The hyperfine ground state of an organic radical with 21 nuclei

A spin 1/2, S₁, has H = Σ A S₁·I (model values, MHz) with 1 × ¹⁴N (I = 1, A = 50), 9 × ¹H (I = 1/2, A = 24), 6 × ¹H (I = 1/2, A = 20), 2 × ¹H (I = 1/2, A = 10) and 3 × ¹H (I = 1/2, A = 4). Bound the lowest energy E₀.

Bounds are rounded outwards (lower ones down, upper ones up), term by term in the sums for δ. Errors come from the printed bounds.

E₀ is at least the sum of the minima of H's parts, and for spins a ≤ b a dot product lies between −a(b+1) and ab. Nucleus by nucleus, E₀ ≥ −50×(1/2)×(1 + 1) − 9×24×(1/2)×(1/2 + 1) − 6×20×(1/2)×(1/2 + 1) − 2×10×(1/2)×(1/2 + 1) − 3×4×(1/2)×(1/2 + 1) = −326.

Call the groups' total spins S₂ to S₆. A star of bonds has no sign problem, so by Perron–Frobenius the ground state has each at its largest size, K = 1 for S₂, 9×1/2 = 9/2 for S₃, 6×1/2 = 3 for S₄, 2×1/2 = 1 for S₅ and 3×1/2 = 3/2 for S₆. Lieb–Mattis gives its total spin, S = |1 + 9/2 + 3 + 1 + 3/2 − 1/2| = 21/2. The collinear state gives E₀ ≤ −(1/2)×(50×1 + 24×9/2 + 20×3 + 10×1 + 4×3/2) = −117, and group by group E₀ ≥ −50×(1/2)×(1 + 1) − 24×(1/2)×(9/2 + 1) − 20×(1/2)×(3 + 1) − 10×(1/2)×(1 + 1) − 4×(1/2)×(3/2 + 1) = −171.

Slice the couplings into nested layers, each with one coupling to a sum of spins S(…):
  26 S₁·S₂ ≥ −26×(1/2)×(1 + 1) = −26
  4 S₁·S(2,3) ≥ −4×(1/2)×(11/2 + 1) = −13
  10 S₁·S(2,3,4) ≥ −10×(1/2)×(17/2 + 1) = −47.5
  6 S₁·S(2,3,4,5) ≥ −6×(1/2)×(19/2 + 1) = −31.5
  4 S₁·S(2…6) ≥ −4×(1/2)×(11 + 1) = −24
So E₀ ≥ −142.

For spin 1/2 and A > 0 the ground state has every group up and the central spin down, mixed with single flip-flops. Its energy is −ΣAK/2 − δ, where the secular equation reads δ = Σ A²K/(2ΣAK + 2δ − A). Here 2ΣAK = 468 and A²K = 50²×1 = 2500, 24²×9/2 = 2592, 20²×3 = 1200, 10²×1 = 100, 4²×3/2 = 24. The right side falls with δ, so upper and lower bounds alternate, starting from half the largest A:
  δ ≤ 25 gives δ ≥ 2500/468 + 2592/494 + 1200/498 + 100/508 + 24/514 ≥ 5.34 + 5.24 + 2.4 + 0.19 + 0.04 = 13.21
  δ ≥ 13.21 gives δ ≤ 2500/444.42 + 2592/470.42 + 1200/474.42 + 100/484.42 + 24/490.42 ≤ 5.63 + 5.51 + 2.53 + 0.21 + 0.05 = 13.93
  δ ≤ 13.93 gives δ ≥ 2500/445.86 + 2592/471.86 + 1200/475.86 + 100/485.86 + 24/491.86 ≥ 5.607 + 5.493 + 2.521 + 0.205 + 0.048 = 13.874
  δ ≥ 13.874 gives δ ≤ 2500/445.748 + 2592/471.748 + 1200/475.748 + 100/485.748 + 24/491.748 ≤ 5.609 + 5.495 + 2.523 + 0.206 + 0.049 = 13.882
So E₀ ≥ −(468/4 + 13.882) = −130.882, and E₀ ≤ −130.874.

From above, couple spins of sizes a and b to c (a ⊗ b → c), step by step. In a coupled state Sᵢ acts as gᵢS(X) (projection theorem), with g = 1 at first. Joining X to Y adds the energy G times the product S(X)·S(Y), where G = Σ A gᵢgⱼ over the bonds between them:
  Align S(2,3,4) to 17/2: g = 2/17 for spin 1, 6/17 for spin 3 and 9/17 for spin 9/2.
  Align S(5,6) to 5/2: g = 2/5 for spin 1 and 3/5 for spin 3/2.
  S₁ with S(2,3,4), 1/2 ⊗ 17/2 → 8: product (72 − 0.75 − 80.75)/2 = −4.75, G = 50×(2/17) + 24×(9/17) + 20×(6/17) = 436/17, energy −2071/17; g scales by (0.75 − 4.75)/72 = −1/18 and 19/18.
  S(1,2,3,4) with S(5,6), 8 ⊗ 5/2 → 21/2: product (120.75 − 72 − 8.75)/2 = 20, G = 10×(−1/18)×(2/5) + 4×(−1/18)×(3/5) = −16/45, energy −64/9.
So E₀ ≤ −2071/17 − 64/9 < −128.93, with S = 21/2.

Diagonalizing 6 states certifies −130.8797 ≤ E₀ ≤ −130.8796 MHz. Measured from the upper end, and relative to the 13.8796 that it gains below the collinear state, the errors are 1406% for nuclei, 289% for groups, 80% for layers, 0.017% for δ's lower bound on E₀ and 14% for the coupled state. At total Sᶻ = 21/2, ⟨Sᶻ⟩ ≈ −0.443 for S₁, 0.976 for S₂, 4.478 for S₃, 2.990 for S₄, 0.999 for S₅ and 1.500 for S₆.